An acceptor in a cubic valence band

The Luttinger parameters are γ₁ = 1, γ₂ = 0.1 and γ₃ = 0.35. With spin-3/2 matrices J, in effective atomic units, H = 0.625p² − 0.1Σ_a p_a²J_a² − 0.35Σ_(a<b) p_ap_b(J_aJ_b + J_bJ_a) − 1/r. Enclose E, the lowest level with F_z = L_z + J_z ≡ 1/2 mod 4 and even parity, in the 3D continuum.

Bounds, including intermediate ones, are rounded outwards (lower ones down, upper ones up). Gaps and percentages come from the printed numbers.

The bands' inverse masses are 0.8 and 1.2 along [001], and 0.3 and 1.7 along [111]. The kinetic energy is ½p·Gp for a 12×12 matrix G, whose symmetric choice has eigenvalues −0.08681 (×4), 1.037 (×4), 1.85 (×2) and 2.25 (×2). The momenta commute, so −0.38iε_abc J_c + 0.33iε_abc J_c³ can be added to G_ab for free, which makes them 0.2957 (×4), 0.3080 (×4), 1.80125 (×2) and 2.99125 (×2).

The kinetic energy is at least 0.1475p², and the sector's lowest Coulomb level has n = 1, so E ≥ −1/(2·0.295·1²) ≥ −1.6950. From above, the trial function e^(−λr) with nℓ, m, spin = 1s, 0, 1/2 has ⟨H⟩ = 0.5λ² − λ, and λ = 1 gives E ≤ −0.5.

To prove E ≥ ε, show that H − ε has no negative eigenvalue. For a share t of the kinetic energy, write H − ε = [t(p² + λ²)/2 − 1/r] + W. The bracket is diagonal in the Sturmians, which are Coulomb functions with the common exponent λ and ⟨1/r⟩ = 1. Its entries are tλn − 1, with n = radial nodes + ℓ + 1, so only the first few are negative. W is a sum of squares ‖Xψ‖². Projecting each Xψ on a few Sturmians can only lower it, and leaves a finite matrix (Bazley–Fox).

Take t = 0.29, λ = 2.5 and ε = −0.9063, so that W = ½p·(G − 0.29)p + 0.00005. Drop the last term, which is positive. Let c₁ to c₈ be ψ's coefficients on (nℓ, m, spin) = (1s, 0, 1/2), (2s, 0, 1/2), (3s, 0, 1/2), (3d, 2, −3/2), (3d, 1, −1/2), (3d, 0, 1/2), (3d, −1, 3/2), (3d, −2, −3/2). The bracket is nonnegative on all others, and on these it gives
  −0.275c₁² + 0.45c₂² + 1.175c₃² + 1.175c₄² + 1.175c₅² + 1.175c₆² + 1.175c₇² + 1.175c₈².
Projected on n ≤ 2, the term in p·(G − t)p adds
  0.6656(c₁ − (√3/3)c₃ + (30√3/71)c₄ − (20√6/213)c₆ + 1.138c₇ − (50√3/213)c₈)²
  + 1.336(c₄ − 0.7274c₅ + 0.3817c₆ − 0.4152c₇ + 0.1483c₈)²
  + 0.1503(c₅ − 2.065c₆ + 0.5571c₇ + 0.9585c₈)²
  + 0.1415(c₆ − 0.08694c₇ − 0.4327c₈)²
  + 0.02418(c₇ − 0.1914c₈)²
  + 0.02792(c₈)².
The sum has the diagonal 0.391, 0.450, 1.40, 2.87, 2.03, 2.19, 2.34, 1.51. Eliminating c₈ down to c₁ gives the pivots 1.51, 2.28, 1.99, 1.78, 2.37, 1.28, 0.450, 0.014. With no negative pivots, E ≥ −0.9063.

Now every square is projected on n ≤ N + 1 and ℓ ≤ max ℓ + 1. The upper bound is Rayleigh–Ritz's on n ≤ N, with its own λ, and both are checked in interval arithmetic.
N | max ℓ | functions | λ | t | lower | upper | gap/binding | seconds, given λ
1 | 0 | 1 | 2.5 | 0.28 | −0.91 | −0.50 | 0.57 | 0.2
2 | 1 | 2 | 2.4 | 0.29 | −0.88 | −0.50 | 0.53 | 0.2
3 | 2 | 8 | 2.4 | 0.26 | −0.759 | −0.688 | 0.099 | 0.2
5 | 4 | 29 | 3 | 0.16 | −0.731 | −0.7108 | 0.028 | 0.2
7 | 5 | 59 | 3 | 0.16 | −0.7227 | −0.7132 | 0.013 | 0.2
10 | 6 | 156 | 3 | 0.15 | −0.7189 | −0.71594 | 0.0041 | 0.3
14 | 7 | 268 | 4 | 0.089 | −0.71722 | −0.71622 | 0.0014 | 0.6
20 | 8 | 640 | 5 | 0.057 | −0.71664 | −0.71640 | 3.4e-4 | 3
The binding energy obeys 0.71640 ≤ −E ≤ 0.71664, and relative gaps use its lower end. The earlier lower bounds fall short of the best upper one by 137% (G's least eigenvalue) and 27% (the worked projection).

Keeping only the lowest angular momenta, at N = 14 and the same λ, with t searched afresh:
max ℓ | its weight in ψ at N = 20 (uncertified) | lower | upper
0 | 0.8455 | −0.93 | −0.49
2 | 0.1478 | −0.734 | −0.700
4 | 0.0060 | −0.7186 | −0.7141

The best Ritz function's moments (uncertified), with the first trial's in brackets, are ⟨1/r⟩ ≈ 1.43 (1.00), ⟨r⟩ ≈ 1.11 (1.50), ⟨p²⟩ ≈ 2.80 (1.00), ⟨J_z⟩ ≈ 0.494 (0.500) and ⟨J_z²⟩ ≈ 0.541 (0.250).

Other levels, bounded the same way:
sector | level | lower | upper | level − E ≥ | ≤
F_z ≡ 3/2 mod 4, even | 1 | −0.71697 | −0.71626 | −0.00057 | 0.00038
F_z ≡ 3/2 mod 4, odd | 1 | −0.27366 | −0.27357 | 0.44274 | 0.44307
F_z ≡ 1/2 mod 4, odd | 1 | −0.27366 | −0.27357 | 0.44274 | 0.44307

Varying a factor on γ₂ and γ₃:
factor | binding at least | at most
0.3 | 0.51293 | 0.51313
0.6 | 0.55731 | 0.55755
0.9 | 0.65801 | 0.65845
1 | 0.71640 | 0.71664